An acceptor in a spherical valence band in an exchange field

The Luttinger parameters are γ₁ = 1 and γ₂ = γ₃ = 0.2. With spin-3/2 matrices J, in effective atomic units, H = 0.75p² − 0.2(p·J)² − 0.2J_z − 1/r. Enclose E, the lowest level with F_z = L_z + J_z = 3/2 and even parity, in the 3D continuum.

Bounds are rounded outwards (lower ones down, upper ones up). Gaps and percentages come from the printed numbers.

The bands' inverse masses are 0.6 and 1.4. At p = 0 the states J_z = 3/2, 1/2, −1/2, −3/2 have energies −0.3, −0.1, 0.1 and 0.3, so the lowest edge is E₀ = −0.3. The kinetic energy is ½p·Gp for a 12×12 matrix G, whose symmetric choice has eigenvalues 0.2 (×4), 1.2 (×6) and 2 (×2). The momenta commute, so 0.4iε_abc J_c can be added to G_ab for free, which makes them 0.6 (×10) and 3 (×2).

The kinetic energy is at least 0.3p², and the sector's lowest Coulomb level has n = 1, so E ≥ −1/(2·0.6·1²) − 0.3 ≥ −1.1334. From above, the trial function e^(−λr) with nℓ, m, spin = 1s, 0, 3/2 has ⟨H⟩ = 0.5λ² − λ − 0.3, and λ = 1 gives E ≤ −0.8.

To prove E ≥ ε, show that H − ε has no negative eigenvalue. For a share t of the kinetic energy, write H − ε = [t(p² + λ²)/2 − 1/r] + W. The bracket is diagonal in the Sturmians, which are Coulomb functions with the common exponent λ and ⟨1/r⟩ = 1. Its entries are tλn − 1, with n = radial nodes + ℓ + 1, so only the first few are negative. W is a sum of squares ‖Xψ‖². Projecting each Xψ on a few Sturmians can only lower it, and leaves a finite matrix (Bazley–Fox).

Take t = 0.59, λ = 1.45 and ε = −0.9203, so that W = ½p·(G − 0.59)p + diag(0.0000625, 0.2000625, 0.4000625, 0.6000625). Drop the last term, which is positive. Let c₁ to c₁₀ be ψ's coefficients on (nℓ, m, spin) = (1s, 0, 3/2), (2s, 0, 3/2), (3s, 0, 3/2), (3d, 2, −1/2), (3d, 1, 1/2), (3d, 0, 3/2), (4s, 0, 3/2), (4d, 2, −1/2), (4d, 1, 1/2), (4d, 0, 3/2). The bracket is nonnegative on all others, and on these it gives
  −0.1445c₁² + 0.711c₂² + 1.5665c₃² + 1.5665c₄² + 1.5665c₅² + 1.5665c₆² + 2.422c₇² + 2.422c₈² + 2.422c₉² + 2.422c₁₀².
Projected on n ≤ 3, the term in p·(G − t)p adds
  0.2675(c₁ + (√2/3)c₂ − (√3/3)c₃ + (80√3/123)c₄ − (80√3/123)c₅ + (40√6/123)c₆ − (1/3)c₇ + (40√2/123)c₈ − (40√2/123)c₉ + (40/123)c₁₀)²
  + 0.2973(c₂ − (√2/2)c₇ + (40/41)c₈ − (40/41)c₉ + (20√2/41)c₁₀)²
  + 0.01719(c₄ − (40/81)c₅ + (20√2/81)c₆ + (√6/6)c₈ − (20√6/243)c₉ + (20√3/243)c₁₀)²
  + 0.01300(c₅ − (20√2/121)c₆ + (√6/6)c₉ − 0.09543c₁₀)²
  + 0.01014(c₆ + (√6/6)c₁₀)²
  + 0.01432(c₈ − (40/81)c₉ + (20√2/81)c₁₀)²
  + 0.01083(c₉ − (20√2/121)c₁₀)²
  + 0.008448(c₁₀)².
The sum has the diagonal 0.123, 1.07, 1.66, 1.92, 1.92, 1.75, 2.60, 2.78, 2.78, 2.60. Eliminating c₁₀ down to c₁ gives the pivots 2.60, 2.76, 2.72, 2.55, 1.74, 1.87, 1.83, 1.62, 0.951, 0.015. With no negative pivots, E ≥ −0.9203.

Now every square is projected on n ≤ N + 1 and ℓ ≤ max ℓ + 1. The upper bound is Rayleigh–Ritz's on n ≤ N, with its own λ, and both are checked in interval arithmetic.
N | max ℓ | functions | λ | t | lower | upper | gap/binding | seconds, given λ
1 | 0 | 1 | 1.4 | 0.59 | −0.923 | −0.800 | 0.21 | 0.04
2 | 1 | 2 | 1.4 | 0.59 | −0.891 | −0.800 | 0.16 | 0.04
3 | 2 | 6 | 1.4 | 0.59 | −0.8808 | −0.8675 | 0.023 | 0.06
5 | 4 | 18 | 1.4 | 0.58 | −0.8759 | −0.87207 | 0.0067 | 0.05
7 | 5 | 34 | 1.4 | 0.58 | −0.8743 | −0.87260 | 0.0030 | 0.05
10 | 6 | 74 | 1.4 | 0.58 | −0.87345 | −0.872808 | 0.0011 | 0.06
14 | 7 | 122 | 1.4 | 0.58 | −0.87311 | −0.872853 | 4.5e-4 | 0.1
20 | 8 | 242 | 1.4 | 0.58 | −0.872960 | −0.872863 | 1.7e-4 | 0.2
28 | 10 | 442 | 1.4 | 0.58 | −0.872903 | −0.872865 | 6.6e-5 | 0.6
36 | 12 | 698 | 1.4 | 0.58 | −0.872884 | −0.872865 | 3.3e-5 | 1
The binding energy obeys 0.572865 ≤ E₀ − E ≤ 0.572884, and relative gaps use its lower end. The earlier lower bounds fall short of the best upper one by 45% (heaviest mass) and 8.3% (the worked projection).

Keeping only the lowest angular momenta, at N = 20 and the same λ, with t searched afresh:
max ℓ | its weight in ψ at N = 36 (uncertified) | lower | upper
0 | 0.9503 | −0.887 | −0.799
2 | 0.0496 | −0.87297 | −0.872821
4 | 2.1e-5 | −0.872960 | −0.872863
6 | 1.1e-9 | −0.872960 | −0.872863

The best Ritz function's moments (uncertified), with the first trial's in brackets, are ⟨1/r⟩ ≈ 1.16 (1.00), ⟨r⟩ ≈ 1.31 (1.50), ⟨p²⟩ ≈ 1.52 (1.00), ⟨J_z⟩ ≈ 1.45 (1.50) and ⟨J_z²⟩ ≈ 2.18 (2.25).

Varying the coefficient of −J_z:
coefficient of −J_z | E₀ | binding at least | at most
0 | 0 | 0.58540 | 0.58544
0.1 | −0.15 | 0.57828 | 0.57832
0.2 | −0.3 | 0.57286 | 0.57289
0.4 | −0.6 | 0.56498 | 0.56503
0.8 | −1.2 | 0.55516 | 0.55521

The sector's lowest level of H + gJ_z is concave in g, and its slope is the mean ⟨J_z⟩. So the chords between lower bounds at ±g and E ≤ −0.872865 enclose that mean.
g | lower at g | lower at −g | mean ≥ | ≤
0.06 | −0.785972 | −0.960185 | 1.4482 | 1.4554
0.006 | −0.864174 | −0.881598 | 1.4485 | 1.4555
0.0006 | −0.872013 | −0.873755 | 1.420 | 1.484